Bounds on ⟨1/r₁₂⟩ and ⟨p₁·p₂⟩ in the lowest S state of charges −2, −1, +6 with masses 4, 1, ∞

Particles 1, 2 and 3 have charges −2, −1, +6 and masses 4, 1, ∞, and move in continuous space. With ħ = 1,
H = p₁²/8 + p₂²/2 − 12/r₁ − 6/r₂ + 2/r₁₂,
where r₁ and r₂ are measured from particle 3.
The S sector has L = 0 and even parity. Enclose ⟨1/r₁₂⟩ and ⟨p₁·p₂⟩ in the lowest S state of the exact problem.

Bounds and intervals are rounded outwards (lower ends down, upper ends up). Percentages come from the printed bounds.

Let E(h) be the sector's lowest level for H + hO. The exact state of H is a trial function for it, so E(h) ≤ E(0) + h⟨O⟩, and for h > 0
(E(h) − E(0))/h ≤ ⟨O⟩ ≤ (E(0) − E(−h))/h.
Both sides need lower bounds on E(±h), but only an upper bound on E(0), which Rayleigh–Ritz gives. The lower bounds are Temple's E ≥ ⟨H⟩ − σ²/(ρ − ⟨H⟩), with σ² the variance of Lehmann's optimal function. The number ρ bounds the second level of H ± hO from below. It comes from a comparison atom with a fixed centre, by Bazley's projection, which replaces 1/r₁₂ by the inverse of the matrix of r₁₂ on a few hydrogenic states. If each energy is enclosed to within δ, then for small h the interval's width is about |E″|h + 2δ/h, and the two errors balance at h = √(2δ/|E″|). There is no bound where no trial function gets below ρ at one of ±h.

O = 1/r₁₂ in the S state. The functions are
ψ = P(Ω) exp(−48r₁ − 6.8r₂) + P(Ω − 1) exp(−48r₁ − 24r₂) + P(Ω − 2) exp(−48r₁ − 84r₂),
where each P(n) is any polynomial of degree n in r₁, r₂, r₁₂ (absent for n < 0).
h | ⟨O⟩ at Ω = 2 (15 terms, 0.1 s) | ⟨O⟩ at Ω = 4 (65 terms, 2 s) | ⟨O⟩ at Ω = 6 (175 terms, 10 s)
0.2 | [2.8, 4.9] | [3.90, 4.12] | [3.91, 4.11]
0.06 | [0.9, 6.8] | [3.95, 4.07] | [3.980, 4.044]
0.02 | [−5, 13] | [3.91, 4.11] | [3.994, 4.030]
0.006 | [−25, 33] | [3.72, 4.30] | [3.981, 4.043]
0.002 | [−82, 90] | [3.1, 4.9] | [3.92, 4.10]
0.0006 | [−281, 289] | [1.1, 6.9] | [3.73, 4.29]
At h = −0.02, H + hO = 0.125p₁² + 0.5p₂² − 12/r₁ − 6/r₂ + 1.98/r₁₂. Without the repulsion its second level is 1s2s at −292.500, and projecting on 7 states gives −290.322, which rounds down to ρ = −290.33. The last column's entry at h = 0.02 comes from E(−0.02) ≥ −296.18723343, E(0) ≤ −296.10663345 and E(0.02) ≥ −296.02674476, and the others likewise from bounds that aren't shown. The Ritz functions themselves give ⟨O⟩ = 4.056, 4.013 and 4.012, uncertified. Second differences of Ritz values give |E″| ≈ 0.96, so the balance predicts h ≈ 0.060 at Ω = 4 (δ = 0.0017) and h ≈ 0.018 at Ω = 6 (δ = 1.6e-4), and is quoted only where it fits the table.

O = p₁·p₂ in the S state.
h | ⟨O⟩ at Ω = 2 (15 terms, 0.2 s) | ⟨O⟩ at Ω = 4 (65 terms, 2 s) | ⟨O⟩ at Ω = 6 (175 terms, 20 s)
0.02 | no bound | no bound | no bound
0.006 | no bound | no bound | no bound
0.002 | [−86, 150] | [−0.5, 2.0] | [0.36, 0.71]
0.0006 | [−285, 329] | [−2.4, 3.8] | [0.21, 0.84]
0.0002 | [−855, 895] | [−8, 10] | [−0.4, 1.4]
0.00006 | [−2848, 2881] | [−28, 30] | [−2.3, 3.3]
At h = −0.002, |p₁·p₂| ≤ (p₁² + p₂²)/2 gives H + hO ≥ 0.124p₁² + 0.499p₂² − 12/r₁ − 6/r₂ + 2/r₁₂. Without the repulsion its second level is 1s2s at −294.832, and projecting on 7 states gives −292.628, which rounds down to ρ = −292.63. The last column's entry at h = 0.002 comes from E(−0.002) ≥ −296.108049, E(0) ≤ −296.106633 and E(0.002) ≥ −296.105901, and the others likewise from bounds that aren't shown. The Ritz functions themselves give ⟨O⟩ = 0.51, 0.51 and 0.51, uncertified. Second differences of Ritz values give |E″| ≈ 61, so the balance predicts h ≈ 0.0023 at Ω = 6 (δ = 1.6e-4), and is quoted only where it fits the table.

What follows, from the best two ends in each table.
3.994 ≤ ⟨1/r₁₂⟩ ≤ 4.030, a width of 0.90% of its midpoint. By Jensen's inequality ⟨r₁₂⟩ ≥ 0.248.
0.36 ≤ ⟨p₁·p₂⟩ ≤ 0.71, a width of 65% of its midpoint. The two momenta are provably positively correlated.